Weighted clusters for the spin-1/2 ring-exchange model on the Shastry–Sutherland lattice, J = (1, 1), K = 0.2

Spins 1/2 sit on the infinite Shastry–Sutherland lattice (a square lattice with orthogonal diagonal dimers, equivalent to the tiling 3².4.3.4). Its 2D cell has four sites (A1 to A4), and A2(−1,0) is A2 shifted by (−1,0) cells. Each cell's ten bonds form two symmetry classes:
class 1, J₁ = 1: A1–A2, A1–A2(−1,0), A1–A3, A1–A3(0,1), A2–A4, A2–A4(0,1), A3–A4, A3–A4(−1,0) (making a connected net)
class 2, J₂ = 1: A1–A4(−1,1), A2–A3 (making dimers)
H = Σ J Sᵢ·Sⱼ + K Σ R counts each bond once, with K = 0.2 and ħ = 1. Each cell has a term R on the rings A1–A2(−1,0)–A4(−1,0)–A3 and A1–A2–A4(0,1)–A3(0,1). It is the cyclic permutation of the four spins plus its inverse. Bound the ground-state energy per site, e.

Bounds are rounded outwards (lower ones down, upper ones up). Unless stated otherwise, gaps and percentages come from the printed numbers.

Let c₁, c₂ be the means of ⟨S·S⟩ over each class and r that of ⟨R⟩ over the rings. Then e = 2c₁ + 0.5 c₂ + 0.1 r. One bond has S·S = −3/4, 1/4 at total spin 0, 1, with levels −0.75, 0.25. R lies between −2 and 2. Term by term, e ≥ −(5/2) × 0.75 − (1/2) × 0.4 = −2.0750.

Any state bounds e from above. These repeat a unit along the given cell vectors, perhaps with commuting or disjoint gates on top, so that interval arithmetic can evaluate them on the infinite lattice.
optimized unit | repeated by | e ≤
four unentangled spins | (1,0) (0,1) | −0.375 + 10⁻⁶
one 16-site cluster | (2,0) (0,2) | −0.5123
one 16-site cluster joined by three 4-site gates | (2,0) (1,−2) | −0.5421

For Anderson's cluster bound, spread one cell's total couplings, 8 for c₁, 2 for c₂ and 0.4 for r, over the matching terms in a cluster, to make an operator W. Averaged over its symmetry copies, ⟨W⟩ = 4e in the ground state, so e ≥ λ/4 for its lowest eigenvalue λ. The weights can be tuned, and other terms added with weights that cancel over equivalent places, since neither changes that average. These are six of 49 clusters tried with tuned weights, each the best trade-off of bound and simplicity in its size range, except V, picked as a weaker contrast:
I, a class-1 bond with five of its seven neighbours: A1, A2, A3, A4(0,1), A3(0,1), A4, A1(1,0)
II, A1 with its five neighbours and three further sites: A1, A4(−1,1), A2, A3, A4, A2(−1,0), A3(0,1), A4(−1,0), A4(0,1)
III, a class-1 bond with its seven neighbours and two further sites: A1, A2, A3, A4(0,1), A3(0,1), A4, A4(−1,1), A1(1,0), A2(−1,0), A4(−1,0), A3(1,0)
IV, a triangle with its eight neighbours and two further sites: A1, A2, A3, A4, A4(−1,1), A2(−1,0), A3(0,1), A4(−1,0), A4(0,1), A1(1,0), A1(0,−1), A2(0,−1), A3(1,0)
V, A1 with its five neighbours and seven further sites: A1, A4(−1,1), A2, A3, A4, A2(−1,0), A3(0,1), A4(−1,0), A4(0,1), A2(0,1), A3(−1,0), A1(1,0), A1(0,−1)
VI, a class-2 bond with its six neighbours and eight further sites: A1, A4(−1,1), A2(−1,0), A3(0,1), A2, A3, A2(−1,1), A3(−1,1), A4, A1(−1,1), A2(0,1), A3(−1,0), A1(−1,0), A1(0,1), A4(−1,0), A4(0,1)

The table has certified lower bounds on e, with the number of free weights in brackets. The gap is from a row's best bound to the best trial state's energy, relative to 0.5671, that state's depth below the infinite-temperature energy 0.025.
cluster | sites | bonds by class | equal weights | tuned weights | added pair terms | added four-site terms | gap | seconds
I | 7 | 8+2 | −0.8180 | −0.7273 (8) | −0.7004 (14) | −0.6780 (47) | 24% | 0.2
II | 9 | 12+2 | −0.7453 | −0.6679 (6) | −0.6557 (12) | −0.6380 (54) | 17% | 0.5
III | 11 | 15+3 | −0.7466 | −0.6482 (18) | −0.6356 (43) | not run | 16% | 1
IV | 13 | 18+4 | −0.7279 | −0.6330 (11) | −0.6218 (30) | not run | 14% | 2
V | 13 | 16+6 | −0.7556 | −0.6550 (10) | −0.6348 (28) | not run | 16% | 3
VI | 16 | 24+5 | −0.6633 | −0.6222 (7) | −0.6144 (20) | not run | 13% | 26
On VI, tuned weights close 34% of the gap from −0.6633 and added pair terms 6.4%.

Number the sites of VI from 1 to 16. Each row's terms share its weight evenly.
for | terms | equal weight | mean in a ground state of that W | tuned weight
c₁ | 1–3, 1–4, 2–3, 2–4 | 4/3 | −0.151 | 3.168
c₁ | 1–5, 1–6, 2–7, 2–8 | 4/3 | −0.260 | 1.758
c₁ | 3–13, 3–15, 4–14, 4–16 | 4/3 | −0.130 | 1.456
c₁ | 5–9, 6–9, 7–10, 8–10 | 4/3 | −0.277 | 0.472
c₁ | 5–16, 6–15, 7–14, 8–13 | 4/3 | −0.314 | 0.688
c₁ | 11–14, 11–16, 12–13, 12–15 | 4/3 | −0.336 | 0.458
c₂ | 1–2 | 0.4 | −0.051 | 0.939
c₂ | 3–12, 4–11 | 0.8 | −0.171 | 0.514
c₂ | 5–6, 7–8 | 0.8 | −0.092 | 0.547
r | 1–3–15–6, 1–5–16–4, 13–3–2–8, 14–7–2–4 | 0.4 | −1.164 | 0.4
Equal weights let c₁ be −0.336 on 11–14 but −0.130 on the equivalent 3–13. Tuning gives these two terms the weights 0.11 and 0.36, and both means become −0.240 in a mixture of the tuned W's lowest states. For total Sᶻ = 0, 1, 2, 3, 4, W's lowest levels are −2.4889, −2.4888, −2.4469, −2.3430, −2.1645, and no other sector goes below the least of them. With these rounded weights, interval Cholesky factorization proves W ≥ −2.4889, so e ≥ −0.6223. The table's −0.6222 comes from a separate certificate, with the weights tuned to seven decimals.

That optimum still tells apart operators that the lattice makes equivalent. Added terms equalize the sets (a), (b) and (c) in turn, each the best of up to four tried, using seven of the 13 further free weights.
set | added terms | mean just before its turn | weight
(a) | S·S on 1–7, 1–8, 2–5, 2–6 | −0.018 | 0.32
(a) | S·S on 1–11, 1–12, 2–11, 2–12 | −0.044 | 0.03
(a) | S·S on 5–15, 6–16, 7–13, 8–14 | −0.091 | −0.35
(b) | S·S on 1–13, 1–14, 2–15, 2–16 | 0.017 | −0.06
(b) | S·S on 3–5, 3–7, 4–6, 4–8 | 0.034 | 0.39
(b) | S·S on 5–11, 6–12, 7–11, 8–12 | −0.047 | −0.33
(b) | S·S on 9–15, 9–16, 10–13, 10–14 | −0.037 | 0
(c) | S·S on 3–9, 3–10, 4–9, 4–10 | −0.062 | 0.09
(c) | S·S on 3–14, 3–16, 4–13, 4–15 | −0.054 | 0.15
(c) | S·S on 5–14, 6–13, 7–16, 8–15 | −0.106 | −0.24
The ten earlier weights are now 3.46, 1.83, 1.66, 0.29, 0.4, 0.36, 1.04, 0.72, 0.24, 0.4. With this rounding, W ≥ −2.4641, so e ≥ −0.6161, a gain of 0.0062. With unrounded weights, the three steps bring 35%, 42% and 23% of the gain. The table's −0.6144 comes from a separate certificate, with all 20 free weights tuned to seven decimals.

The best lower bound is the table's entry for VI with added pair terms, whose certificate isn't printed. So −0.6144 ≤ e ≤ −0.5421, which is 0.1671 to 0.2394 below the unentangled state's −0.375. Diagonalizing 20 sites with periods (2,−1) (1,2) gives an uncertified −0.5670.
uncertified mean | optimum of cluster VI | best trial state | difference × coefficient in e
c₁ | −0.2346 | −0.3184 | −0.1676
c₂ | −0.0893 | 0.1816 | 0.1355
r | −1.0055 | 0.0376 | 0.1043
The last column adds up to 0.0722, which differs from cluster VI's gap of 0.0723 owing to rounding.

Retuning cluster IV, without added terms, at other values of K gives these bounds, beside its uncertified means:
K | e ≥ | c₁ | c₂ | r
−0.4 | −0.7947 | −0.29 | 0.02 | 1.15
−0.2 | −0.6888 | −0.32 | 0.08 | 0.93
0 | −0.6194 | −0.34 | 0.13 | 0.46
0.4 | −0.7494 | −0.21 | −0.15 | −1.23
0.6 | −0.8761 | −0.21 | −0.14 | −1.29
1 | −1.1402 | −0.21 | −0.11 | −1.34
Used as a trial state at another K, the original ground state has energy e + (0.5 r)(K − 0.2), which can't be below that row's bound. Since e ≤ −0.5421, K = 1 gives r ≥ (−1.1402 + 0.5421)/0.4 ≥ −1.496 and K = −0.2 gives r ≤ (−0.6888 + 0.5421)/(−0.2) ≤ 0.734.